Bose–Hubbard model on the simple orthorhombic lattice at fixed chemical potential: moment bootstrap

Each site of the infinite simple orthorhombic lattice holds any number of bosons, n = b†b. A site has 2 a-axis bonds, 2 b-axis bonds and 2 c-axis bonds.
H = −Σ_a-axis (b_i†b_j + h.c.) − ½ Σ_b-axis (b_i†b_j + h.c.) − ½ Σ_c-axis (b_i†b_j + h.c.) + 5 Σ n_i(n_i − 1) − 3 Σ n_i.
Bound e, the lowest energy per site over all particle numbers.

Bounds and proved ranges are rounded outwards (lower ends down, upper ends up). Gaps come from the rounded bounds.

For a first lower bound, dropping (b_i − b_j)†(b_i − b_j) ≥ 0 from every bond leaves 5n(n − 1) − 7n on each site. For n = 0, 1, 2, … this convex function starts 0, −7, −4, 9, so e ≥ −7.

Trial states give the upper bounds −4.129 from a mean-field product with ⟨n⟩ = 1.02 and |⟨b⟩| = 0.86; −4.174 from a product of clusters of 4 sites.

The bootstrap works with the moments of a large periodic lattice's ground state, which stays a ground state when averaged over the space group, complex conjugation and the global phase. Let 1 be a neighbour of site 0 across an a-axis bond, 2 be a neighbour across a b-axis bond and 3 be a neighbour across a c-axis bond, and average over the choices. Then
e = −3⟨n⟩ + 5⟨b†²b²⟩ − 2⟨b₀†b₁⟩ − ⟨b₀†b₂⟩ − ⟨b₀†b₃⟩.
Minimizing this under constraints that the ground state obeys gives a lower bound. For any operators O, the matrix ⟨O†O′⟩ is positive (positivity), and ⟨[H, O]⟩ = 0 (stationarity). As no O can lower the energy, the matrix G(O, O′) = ½⟨O†[H, O′] + O′†[H, O]⟩ is positive too (stability). For example,
G(b, b) = 3⟨n⟩ − 10⟨b†²b²⟩ + 2⟨b₀†b₁⟩ + ⟨b₀†b₂⟩ + ⟨b₀†b₃⟩
G(b†, b†) = −3 + 17⟨n⟩ + 10⟨b†²b²⟩ − 2⟨b₀†b₁⟩ − ⟨b₀†b₂⟩ − ⟨b₀†b₃⟩
G(n, n) = 2⟨b₀†b₁⟩ + ⟨b₀†b₂⟩ + ⟨b₀†b₃⟩
G(b², b²) = −4⟨b†²b²⟩ − 20⟨b†³b³⟩ + 4⟨b₀†²b₀b₁⟩ + 2⟨b₀†²b₀b₂⟩ + 2⟨b₀†²b₀b₃⟩
G(b†b², b†b²) = −7⟨b†²b²⟩ − 27⟨b†³b³⟩ − 10⟨b†⁴b⁴⟩ + 4⟨b₀†²b₀b₁⟩ + 2⟨b₀†²b₀b₂⟩ + 2⟨b₀†²b₀b₃⟩ + 2⟨b₀†³b₀²b₁⟩ + ⟨b₀†³b₀²b₂⟩ + ⟨b₀†³b₀²b₃⟩
G(b†², b†²) = 8 + 136⟨n⟩ + 124⟨b†²b²⟩ + 20⟨b†³b³⟩ − 8⟨b₀†b₁⟩ − 4⟨b₀†b₂⟩ − 4⟨b₀†b₃⟩ − 4⟨b₀†²b₀b₁⟩ − 2⟨b₀†²b₀b₂⟩ − 2⟨b₀†²b₀b₃⟩
G(b, b†b²) = −7⟨b†²b²⟩ − 10⟨b†³b³⟩ + 2⟨b₀†²b₀b₁⟩ + ⟨b₀†²b₀b₂⟩ + ⟨b₀†²b₀b₃⟩

The first rung is positivity for the operators 1, b₀², b₀³, and b, b† and n on site 0 and its 6 neighbours. Later rungs add stationarity and stability, which grow with the moments in use, and these groups of operators with their adjoints (not counting any that the first rung has):
hops (12 operators): b_i†b_j, n_j on bonds at site 0
far (36 operators): b within two steps
cubics (62 operators): b_i, n_i b_i, n_i b_j, b_i†b_j² on the hops' bonds
pairs (25 operators): b_i², b_i b_j there
quartics (37 operators): b_i†²b_i², b_i†²b_i b_j, n_i n_j there
integers: ⟨O†(n₀ − m)(n₀ − m − 1)O′⟩ is positive, for m = 0…3 and O of degree 2 or less
Each dual certificate is checked in interval arithmetic. Its residual is controlled by a priori bounds ⟨b†ᵏbᵏ⟩ ≤ 1.7, 1.2, 0.75, 0.61, … for k = 1, 2, …, which follow from G(bᵏ, bᵏ) ≥ 0.

Each row keeps the earlier constraints. Where there was a choice, the first column shows the gap that each candidate would leave, and the best was taken. Gaps to −4.174 are relative to the size of the best trial state's hopping energy, which is 2.97.
gap if added | added | moments | largest matrix | e ≥ | gap | seconds (other candidates excluded)
– | first rung | 21 | 8 | −7.201 | 102% | 0.03
– | stationarity and stability | 40 | 8 | −7.201 | 102% | 0.03
hops 22%, far 102%, cubics 25%, pairs 102%, quartics 77%, integers 95% | hops | 244 | 20 | −4.840 | 22% | 0.1
far 22%, cubics 15%, pairs 18%, quartics 13%, integers 22% | quartics | 563 | 57 | −4.553 | 13% | 0.7
far 13%, cubics 10%, pairs 12%, integers 12% | cubics | 1618 | 57 | −4.484 | 10% | 7
far 7.9%, pairs 10%, integers 10% | far | 2277 | 57 | −4.410 | 7.9% | 18
pairs 7.9%, integers 7.8% | integers | 2277 | 57 | −4.405 | 7.8% | 19
– | pairs | 2277 | 57 | −4.401 | 7.6% | 24
The last rung has 199 stationarity equations. Its gap is 18% without stability, 15%* without quartics, 11% without cubics, 11% without hops, 10% without far, 7.9% without integers, 7.8% without pairs and 7.8% without stationarity. An asterisk means that the solver stalled short of the optimum, and the entry is the best that was certified with those constraints or some of them.

Some optimal moments of the first and last rungs follow. They are uncertified, and quantities at an optimum use their unrounded values. Extremizing a moment on the last rung, with the energy held below the best trial state's, proves a range for it. A dash marks a first-rung moment that isn't in e, or a range that wasn't calculated.
moment | first rung | last rung | proved range
⟨n⟩ | 1.20 | 1.04 | 0.94 to 1.13
⟨b†²b²⟩ | 0.24 | 0.35 | 0.20 to 0.46
⟨b₀†b₁⟩ | 1.20 | 0.78 | 0.55 to 0.87
⟨b₀†b₂⟩ | 1.200 | 0.747 | –
⟨b₀†b₃⟩ | 1.200 | 0.747 | –
⟨n₀n₁⟩ | – | 1.020 | –
⟨b†³b³⟩ | – | 0.042 | –
At the last optimum, G(b, b†b²)² ≤ G(b, b) G(b†b², b†b²) reads 0.855² ≤ 2.63 × 0.872. The bounds leave open whether the density is exactly 1. In all, −4.401 ≤ e ≤ −4.174. Fitted to the last rung's moments, the operator A ≈ b₀ + 1.43n₀b₀ − 0.4 Σ_a-axis b_j − 0.23 Σ_b-axis b_j − 0.23 Σ_c-axis b_j + 0.059n₀ Σ_a-axis b_j + 0.043n₀ Σ_b-axis b_j + 0.043n₀ Σ_c-axis b_j − 0.12 Σ_a-axis n_j b_j − 0.12 Σ_b-axis n_j b_j − 0.12 Σ_c-axis n_j b_j has ⟨A†A⟩ = 0.0032 before rounding, against 1.0 for its first term alone, so its square is a nearly tight constraint.

With stationarity, stability, hops, quartics and cubics added, at other chemical potentials:
coefficient of Σ n | e ≥ | trial state's e | ⟨n⟩
2 | −0.56 | −0.42 | 0.26 to 0.59
−1/2 | −2.20 | −1.92 | 0.61 to 0.96
−11/2 | −7.39 | −7.04 | 1.09 to 1.46
−8 | −10.96 | −10.55 | 1.36 to 1.72